Conditions for an energy difference from 2-RDM bounds: two C–C π bonds and one O–H σ bond of ethynol with its C1–C2–O angle at 160°

Ethynol (C₂H₂O, SMILES C#CO, with its heavy atoms numbered from the left), with its C1–C2–O angle set to 160°. It lies in the xy plane. Bond lengths in Å: C1–C2 1.20; O–H5 0.96. We keep 6 electrons in 6 atom-centred combinations of RHF/def2-SVP orbitals, and freeze the other 16. They are 1 = sp(O→H5), 2 = s(H5), 3 = pz(C1), 4 = pz(C2), 5 = p(C1), 6 = p(C2).

H = Σ h_pq E_pq + ½ Σ (pq|rs)(E_pq E_rs − δ_qr E_ps), where E_pq = a_p†a_q + b_p†b_q, and a and b annihilate up and down electrons. Our bounds are for this finite model, defined by these rounded integrals, with h_pq = h_qp, (pq|rs) = (qp|rs) = (rs|pq) and all others zero. All energies are in millihartree.
h11 = −2612, h22 = −1813, h33 = −1978, h44 = −2215, h55 = −1971, h66 = −2246, h12 = −474, h15 = 24, h16 = −76, h25 = 8, h26 = −11, h34 = −164, h56 = −161
(11|11) = 1062, (11|22) = 554, (11|33) = 213, (11|44) = 356, (11|55) = 206, (11|66) = 344, (22|22) = 781, (22|33) = 170, (22|44) = 260, (22|55) = 167, (22|66) = 264, (33|33) = 605, (33|44) = 359, (33|55) = 548, (33|66) = 348, (44|44) = 642, (44|55) = 350, (44|66) = 577, (55|55) = 616, (55|66) = 359, (66|66) = 651
(12|12) = 22, (13|13) = 2, (14|14) = 5, (15|15) = 1, (16|16) = 3, (26|26) = 1, (34|34) = 8, (35|35) = 31, (36|36) = 2, (45|45) = 1, (46|46) = 35, (56|56) = 7
(11|12) = 1, (11|15) = −2, (11|16) = −19, (11|25) = −1, (11|26) = −1, (11|34) = −26, (11|56) = −14, (22|12) = 45, (22|15) = −2, (22|16) = −8, (22|25) = 3, (22|26) = −8, (22|34) = −11, (22|56) = −6, (33|12) = −2, (33|15) = 3, (33|16) = −2, (33|25) = 2, (33|34) = −4, (33|56) = −7, (44|12) = −1, (44|15) = 1, (44|16) = 1, (44|25) = −1, (44|26) = 1, (44|34) = −6, (44|56) = −9, (55|12) = −2, (55|15) = 3, (55|16) = −1, (55|25) = 2, (55|34) = −4, (55|56) = −7, (66|15) = 1, (66|25) = −1, (66|26) = 1, (66|34) = −7, (66|56) = −9
(12|15) = −1, (12|25) = 1, (12|26) = −1, (12|34) = 1, (13|14) = −3, (14|45) = −1, (15|16) = −1, (34|56) = 5, (35|46) = 5, (36|45) = 1

Let Δ be the energy of the lowest doublet with 5 electrons less that of the lowest singlet with 6, which is an ionization energy within these orbitals. The difference of two lower bounds only estimates Δ. A rigorous window takes each lower bound against the other state's upper bound, so its width is the sum of the two gaps. Which conditions narrow it? The variational 2-RDM (two-electron reduced density matrix) lower bound, or bootstrap, is a semidefinite program. Its unknowns are the one- and two-body moments (expectation values), and it minimizes ⟨H⟩ under conditions that the true state meets. The moments that it finds, the minimizer, need not be those of any state. They can be taken real, and averaged over spin rotations and the changes of orbitals' signs that leave H unchanged. For an open shell, averaging over rotations makes the program smaller but the bound weaker. We start with the sum rules ⟨N⟩ = 6, ⟨E_pq N⟩ = 6⟨E_pq⟩ and ⟨S²⟩ = 0 for the singlet, or ⟨N⟩ = 5, ⟨E_pq N⟩ = 5⟨E_pq⟩ and ⟨S²⟩ = ¾ for the doublet, and with ⟨O†O⟩ ≥ 0 for every O that removes two electrons (the P condition), adds two (Q) or moves one (G). At each step we try further conditions, going on to larger ones, up to a limit, if none gains much. We shortlist them by their results, and from that list keep for both states the cheapest that narrows the window at least three quarters as much as the best. Where a cost differs between the states we give the larger.

For orbital 1, say, α1 = a1†a1, β1 = b1†b1, α1′ = 1 − α1, n1 = E11, q1 = n1 − 1, S1 is its spin, and s1 projects on single occupation. Numbers are computed in floating point unless they are called proved. Proved bounds are rounded outwards. Unproved energies and gains can be off by 1 in their last digit, as we round them so that they add up. Working uses the printed numbers, an expectation value given without working uses the unrounded moments, and a 0 may be a small number rounded.

The upper bounds come from trial states. Their main configurations are given as the number of electrons in each orbital, with their weights rounded down.
With 6 electrons, the lowest singlet eigenvector is at −9233.858, with 111111 19.7%, 201111 16.2%, 112011 6.7%, 202011 5.9%, 111102 5.4%, 111120 5.2%.
With 5 electrons, the lowest doublet eigenvector is at −8793.612, with 111011 16.5%, 201011 15.6%, 110111 13.8%, 200111 12.3%, 111002 6.8%, 201002 6.0%.
They put Δ at 440.246.

Step 1. P, Q and G leave gaps of 2.337 and 6.340. So the difference of the two lower bounds has an error of −4.003, and the window on Δ has width 8.677.

We look at the singlet. We show a few of the moments, rounded, in units of 10⁻⁴. We mostly pick ones that differ a lot from the trial state's, or that a test below depends on.
moment | meaning | trial state | minimizer
s3 | pz(C1) singly occupied | 6059 | 6117
S1·S5 | spin correlation of sp(O→H5) and p(C1) | 5 | 75
S1·S6 | spin correlation of sp(O→H5) and p(C2) | −66 | −143
S2·S6 | spin correlation of s(H5) and p(C2) | 22 | 94
E61 | an electron from sp(O→H5) to p(C2) | 1158 | 1175
E43E65 | electrons from pz(C1) to pz(C2) and from p(C1) to p(C2) | 7422 | 7221
E53E64 | electrons from pz(C1) to p(C1) and from pz(C2) to p(C2) | 191 | 139
Against the trial state, the minimizer changes the terms of H that move no electrons by −6.07. Among the others, it saves most on moving an electron from sp(O→H5) to p(C2) (−0.36), then two electrons from pz(C1) and p(C1) to pz(C2) and p(C2) (−0.18).

To find the numbered tests, we scan thousands of simple inequalities at the minimizer, and pick a few that it breaks, favouring short ones with a large estimated gain.

Erdahl's T1 condition is ⟨O†O + OO†⟩ ≥ 0 for any sum O of products of three annihilators. The three-body terms cancel.
(1) This tests the amplitude for moving an electron from sp(O→H5) to p(C1) with the T1 operators u = a3b3a4, v = b3a5a6 and w = a1b3a6, writing (u,v) for ⟨u†v + vu†⟩.
(u,u) = ⟨α3β3α4 + α3′β3′α4′⟩ = ⟨1 − α3 − β3 − α4 + α3β3 + α3α4 + β3α4⟩ = 10000 − 5410 − 5410 − 4590 + 2352 + 8 + 3050 = 0
(v,v) = ⟨β3α5α6 + β3′α5′α6′⟩ = ⟨1 − β3 − α5 − α6 + β3α5 + β3α6 + α5α6⟩ = 10000 − 5410 − 4900 − 5138 + 2296 + 3142 + 62 = 52
(w,w) = ⟨α1β3α6 + α1′β3′α6′⟩ = ⟨1 − α1 − β3 − α6 + α1β3 + α1α6 + β3α6⟩ = 10000 − 6755 − 5410 − 5138 + 3684 + 3398 + 3142 = 2921
(u,v) = ⟨−a5†a6†a4a3⟩ = 8
(u,w) = ⟨a1†a6†a4a3⟩ = −4
(v,w) = ⟨a5†a1 − a5†a1β3 − a5†a1α6⟩ = −270 − (−164) − (−417) = 311
For O = 20u − 8v + w, (O,O) = 400(0) + 64(52) + 2921 − 320(8) + 40(−4) − 16(311) = −1447, which is impossible. The trial state gives 700.

We look at the doublet.
moment | meaning | trial state | minimizer
q5 | excess electrons in p(C1) | −83 | −1857
q1q6 | excess electrons in sp(O→H5) times excess electrons in p(C2) | −41 | −682
q3q4 | excess electrons in pz(C1) times excess electrons in pz(C2) | 0 | −1220
S3·S4 | spin correlation of pz(C1) and pz(C2) | 0 | −1730
E43 | an electron from pz(C1) to pz(C2) | 4822 | 6415
Against the trial state, the minimizer changes the terms of H that move no electrons by −5.34. Among the others, it saves most on moving an electron from pz(C1) to pz(C2) (−68.48).

(2) X = −q3 − q4, or 2 less the electrons in pz(C1) and pz(C2), takes integer values, so X² ≥ X.
⟨X⟩ = ⟨−q3 − q4⟩ = −(−2687) − (−3786) = 6473
⟨X²⟩ = ⟨2 − s3 − s4 + 2 q3q4⟩ = 20000 − 5997 − 5331 + 2(−1220) = 6232
⟨½X(X − 1)⟩ = ½(6232) − ½(6473) = −120.5, which is impossible. The trial state gives 2.9.

(3) X = α1 + α2 + α6 − 1 takes integer values, so X(X − 1) ≥ 0.
⟨½X(X − 1)⟩ = ⟨1 − α1 − α2 − α6 + α1α2 + α1α6 + α2α6⟩ = 10000 − 6886 − 3008 − 4270 + 8 + 2834 + 1299 = −23, which is impossible. The trial state gives 0.1.

Braces limit O to some orbitals. Three sets in braces give the orbitals for each of O's three factors. Doublet or quartet limits O to that spin. We can ask that a few orbitals have a positive reduced density matrix, with only the electron numbers and spins that the other orbitals can complete. Its higher moments are new unknowns, shared with any other condition on those orbitals.
A condition's cost is its number of Lagrange multipliers: one for an equation or inequality, and r(r + 1)/2 for each spin block with r rows, which makes 2034 for P, Q and G. Its gain is the rise in the bound when we add it and solve again.
To search for good orbitals for a type of condition, we estimate the gains of many choices for one state, solve with up to three of the most promising, and list the best for that state. Other candidates may just take the orbitals of a numbered test. In all we solve with 12 conditions, and list 8.
condition | cost | singlet's gain | doublet's gain | error | width
(2) alone | 1 | 0.000 | 0.097 | −3.906 | 8.580
(1) with any coefficients | 6 | 0.032 | 0.000 | −4.035 | 8.645
(3) for every choice of orbitals | 20 | 0.000 | 0.195 | −3.808 | 8.482
density matrix of {3,4,5} | 105 | 0.464 | 1.536 | −2.931 | 6.677
T1 on {1,3}{3,5}{4,6} | 126 | 0.044 | 0.000 | −4.047 | 8.633
quartet T1 | 210 | 0.098 | 1.579 | −2.522 | 7.000
T1 on {1,2,5,6} | 220 | 0.191 | 0.735 | −3.459 | 7.751
density matrices of {1,2,6}, {3,4,5} and {3,4,6} | 315 | 0.757 | 2.249 | −2.511 | 5.671
We keep the density matrices of {1,2,6}, {3,4,5} and {3,4,6}, and the gaps become 1.580 and 4.091.

Step 2. The doublet has the larger gap.
moment | meaning | trial state | minimizer
q5 | excess electrons in p(C1) | −83 | −1675
q1q6 | excess electrons in sp(O→H5) times excess electrons in p(C2) | −41 | −622
S3·S4 | spin correlation of pz(C1) and pz(C2) | 0 | −1489
E43 | an electron from pz(C1) to pz(C2) | 4822 | 6261
E65 | an electron from p(C1) to p(C2) | 9355 | 7845

T2 is like T1, but for products of a creator followed by two annihilators. The negative eigenvalues of the whole T1 matrix, over spin orbitals, add up to −1419 in those units, with most weight on products of the orbitals 356 (10%), 456 (9%), 123 (8%) and 125 (8%). Those of T2 add up to −3889, led by 3†12 (5%), 4†12 (4%), 5†56 (3%) and 6†56 (3%).

(4) This tests the amplitude for moving an electron from p(C1) to p(C2) with the T1 operators u = a1a2a6 and v = a1a2a5.
(u,u) = ⟨α1α2α6 + α1′α2′α6′⟩ = ⟨1 − α1 − α2 − α6 + α1α2 + α1α6 + α2α6⟩ = 10000 − 6898 − 3007 − 4346 + 8 + 2926 + 1317 = 0
(v,v) = ⟨α1α2α5 + α1′α2′α5′⟩ = ⟨1 − α1 − α2 − α5 + α1α2 + α1α5 + α2α5⟩ = 10000 − 6898 − 3007 − 4162 + 8 + 2877 + 1211 = 29
(u,v) = ⟨−a6†a5 + a6†a5α1 + a6†a5α2⟩ = −3922 + 2753 + 1194 = 25
For O = 2u − v, (O,O) = 4(0) + 29 − 4(25) = −71, which is impossible. The trial state gives 0.4.

(5) X = α1 + α2 + α3 + α4 − 1 takes integer values, so X(X − 1) ≥ 0.
⟨½X(X − 1)⟩ = ⟨1 − α1 − α2 − α3 − α4 + α1α2 + α1α3 + α1α4 + α2α3 + α2α4 + α3α4⟩ = 10000 − 6898 − 3007 − 3566 − 3021 + 8 + 2452 + 2058 + 1054 + 888 + 4 = −28, which is impossible. The trial state gives 45. Mixing in 28/73 ≈ 38% of the trial state would repair it, so alone it can close at most that much of the gap.

T2′ extends T2 by letting each of its two squares add its own single annihilators, on any of the same orbitals, to O.
We solve with 24 conditions, and list 11.
condition | cost | singlet's gain | doublet's gain | error | width
(5) alone | 1 | 0.000 | 0.105 | −2.406 | 5.566
T1 on {1,2,5} | 37 | 0.001 | 0.038 | −2.474 | 5.632
T2′ on {1,2} | 81 | 0.000 | 0.000 | −2.511 | 5.671
density matrix of {1,2,5} | 105 | 0.029 | 0.065 | −2.475 | 5.577
density matrix of {1,5,6} | 105 | 0.000 | 0.294 | −2.217 | 5.377
T1 on {1,2,5,6} | 220 | 0.098 | 0.484 | −2.125 | 5.089
density matrices of {1,2,3}, {1,5,6} and {2,5,6} | 315 | 0.019 | 0.359 | −2.171 | 5.293
T2′ on {1,5,6} | 606 | 0.000 | 0.231 | −2.280 | 5.440
T2 on {1,2,5,6}†{1,5}{2,6} | 664 | 0.042 | 0.352 | −2.201 | 5.277
density matrix of {1,3,5,6} | 860 | 0.951 | 2.341 | −1.121 | 2.379
T1 on {1,3,4,5,6} | 875 | 0.239 | 0.935 | −1.815 | 4.497
We keep the density matrix of {1,3,5,6}, and the gaps become 0.629 and 1.750.

Step 3. The doublet has the larger gap.
moment | meaning | trial state | minimizer
q5 | excess electrons in p(C1) | −83 | −503
q1q3 | excess electrons in sp(O→H5) times excess electrons in pz(C1) | −1685 | −1518
S3·S4 | spin correlation of pz(C1) and pz(C2) | 0 | −401
E43 | an electron from pz(C1) to pz(C2) | 4822 | 5203
E43q5 | an electron from pz(C1) to pz(C2), times excess electrons in p(C1) | 27 | −394

(6) This tests the amplitude for moving an electron from pz(C1) to pz(C2) with the T1 operators u = b3a5a6, v = b4a5a6 and w = a4a5b6.
(u,u) = ⟨β3α5α6 + β3′α5′α6′⟩ = ⟨1 − β3 − α5 − α6 + β3α5 + β3α6 + α5α6⟩ = 198
(v,v) = ⟨β4α5α6 + β4′α5′α6′⟩ = ⟨1 − β4 − α5 − α6 + β4α5 + β4α6 + α5α6⟩ = 216
(w,w) = ⟨α4α5β6 + α4′α5′β6′⟩ = ⟨1 − α4 − α5 − β6 + α4α5 + α4β6 + α5β6⟩ = 2976
(u,v) = ⟨−b4†b3 + b4†b3α5 + b4†b3α6⟩ = −223
(u,w) = ⟨−a4†b6†b3a6⟩ = 91
(v,w) = ⟨−a4†b6†b4a6⟩ = 171
For O = 11u + 11v − w, (O,O) = 121(198) + 121(216) + 2976 + 242(−223) − 22(91) − 22(171) = −6660, which is impossible. The trial state gives 13246.

(7) This tests the amplitude for moving an electron from s(H5) to p(C2) with the T2 operators u = b3†a1a2, v = b3†a1a6 and w = b3†a2a6.
(u,u) = ⟨α1α2β3′ + α1′α2′β3⟩ = ⟨β3 + α1α2 − α1β3 − α2β3⟩ = 7
(v,v) = ⟨α1β3′α6 + α1′β3α6′⟩ = ⟨β3 − α1β3 + α1α6 − β3α6⟩ = 2619
(w,w) = ⟨α2β3′α6 + α2′β3α6′⟩ = ⟨β3 − α2β3 + α2α6 − β3α6⟩ = 1965
(u,v) = ⟨a6†a2α1 − a6†a2β3⟩ = −183
(u,w) = ⟨−a6†a1α2 + a6†a1β3⟩ = 123
(v,w) = ⟨−a2†a1β3 + a2†a1α6⟩ = 889
For O = 10u + v − w, (O,O) = 100(7) + 2619 + 1965 + 20(−183) − 20(123) − 2(889) = −2614, which is impossible. The trial state gives 179.

We solve with 14 conditions, and list 8.
condition | cost | singlet's gain | doublet's gain | error | width
(7) with any coefficients | 6 | 0.000 | 0.173 | −0.948 | 2.206
T2 on {3}†{1,2}{2,6} | 34 | 0.000 | 0.174 | −0.947 | 2.205
density matrix of {1,2,5} | 105 | 0.009 | 0.081 | −1.049 | 2.289
quartet T1 | 210 | 0.031 | 0.281 | −0.871 | 2.067
T1 on {3,4,5,6} | 220 | 0.010 | 0.543 | −0.588 | 1.826
T2′ on {3,4}†{1,2}{1,6} | 321 | 0.004 | 0.317 | −0.808 | 2.058
T2′ on {1,2,3} | 606 | 0.000 | 0.021 | −1.100 | 2.358
density matrix of {3,4,5,6} | 860 | 0.122 | 1.193 | −0.050 | 1.064
We keep the density matrix of {3,4,5,6}, and the gaps become 0.507 and 0.557.

Step 4. The doublet has the larger gap.
moment | meaning | trial state | minimizer
q5 | excess electrons in p(C1) | −83 | −176
q1q6 | excess electrons in sp(O→H5) times excess electrons in p(C2) | −41 | −75
S3·S4 | spin correlation of pz(C1) and pz(C2) | 0 | −88
E43 | an electron from pz(C1) to pz(C2) | 4822 | 4903
E41E54 | electrons from sp(O→H5) to pz(C2) and from pz(C2) to p(C1) | 192 | 407

(8) This tests the amplitude for moving an electron from sp(O→H5) to p(C1) with the T2 operators u = a4†a1a2, v = a4†a2a5 and w = a4†a2a6.
(u,u) = ⟨α1α2α4′ + α1′α2′α4⟩ = ⟨α4 + α1α2 − α1α4 − α2α4⟩ = 30
(v,v) = ⟨α2α4′α5 + α2′α4α5′⟩ = ⟨α4 − α2α4 + α2α5 − α4α5⟩ = 1770
(w,w) = ⟨α2α4′α6 + α2′α4α6′⟩ = ⟨α4 − α2α4 + α2α6 − α4α6⟩ = 2130
(u,v) = ⟨−a5†a1α2 + a5†a1α4⟩ = −244
(u,w) = ⟨−a6†a1α2 + a6†a1α4⟩ = 21
(v,w) = ⟨a6†a5α2 − a6†a5α4⟩ = 339
For O = 20u + 3v − w, (O,O) = 400(30) + 9(1770) + 2130 + 120(−244) − 40(21) − 6(339) = −2094, which is impossible. The trial state gives 1746. So alone it can close at most 2094/3840 ≈ 55% of the gap.

(9) This tests the amplitude for moving an electron from sp(O→H5) to p(C1) with the T1 operators u = a1a2a6, v = a1a5a6 and w = a2a5a6.
(u,u) = ⟨α1α2α6 + α1′α2′α6′⟩ = ⟨1 − α1 − α2 − α6 + α1α2 + α1α6 + α2α6⟩ = 0
(v,v) = ⟨α1α5α6 + α1′α5′α6′⟩ = ⟨1 − α1 − α5 − α6 + α1α5 + α1α6 + α5α6⟩ = 36
(w,w) = ⟨α2α5α6 + α2′α5′α6′⟩ = ⟨1 − α2 − α5 − α6 + α2α5 + α2α6 + α5α6⟩ = 60
(u,v) = ⟨−a5†a2 + a5†a2α1 + a5†a2α6⟩ = −3
(u,w) = ⟨a5†a1 − a5†a1α2 − a5†a1α6⟩ = −6
(v,w) = ⟨−a2†a1 + a2†a1α5 + a2†a1α6⟩ = −27
For O = 6u + v + w, (O,O) = 36(0) + 36 + 60 + 12(−3) + 12(−6) + 2(−27) = −66, which is impossible. The trial state gives 5.9.

We solve with 14 conditions, and list 8.
condition | cost | singlet's gain | doublet's gain | error | width
(8) alone | 1 | 0.000 | 0.009 | −0.041 | 1.055
T2 on {4}†{2}{1,5,6} | 27 | 0.000 | 0.019 | −0.031 | 1.045
density matrix of {1,2,5} | 105 | 0.006 | 0.054 | −0.002 | 1.004
quartet T1 | 210 | 0.029 | 0.040 | −0.039 | 0.995
density matrices of {1,2,3}, {1,2,4}, {1,2,5} and {1,3,4} | 420 | 0.052 | 0.088 | −0.014 | 0.924
T2′ on {1,2,5} | 606 | 0.001 | 0.010 | −0.041 | 1.053
density matrix of {1,2,5,6} | 860 | 0.092 | 0.203 | +0.061 | 0.769
T2′ on {1,2,3,4}†{1,2}{1,2,4} | 898 | 0.070 | 0.024 | −0.096 | 0.970
We keep the density matrix of {1,2,5,6}, and the gaps become 0.415 and 0.354. The window is narrower, but the two errors cancel less well than before.

For comparison, P, Q and G would leave 1.463 and 3.367 with all of T1 at a cost of 2695, or 0.496 and 0.891 with all of T2′ at a cost of 30201.

For the member of the multiplet with Sz = S, which S₊ annihilates, instead of the average over rotations, P, Q and G alone would cost 5772 and leave an energy gap of 1.888 for the doublet.

For the conditions that we kept, the Lagrange multipliers write H as a constant plus terms with nonnegative expectation values (a sum-of-squares certificate, too long to print). Rounding them and the trial states, checking in exact arithmetic and rounding the result outwards proves −9234.274 ≤ E(singlet) ≤ −9233.857 and −8793.968 ≤ E(doublet) ≤ −8793.612.
So 439.889 ≤ Δ ≤ 440.662.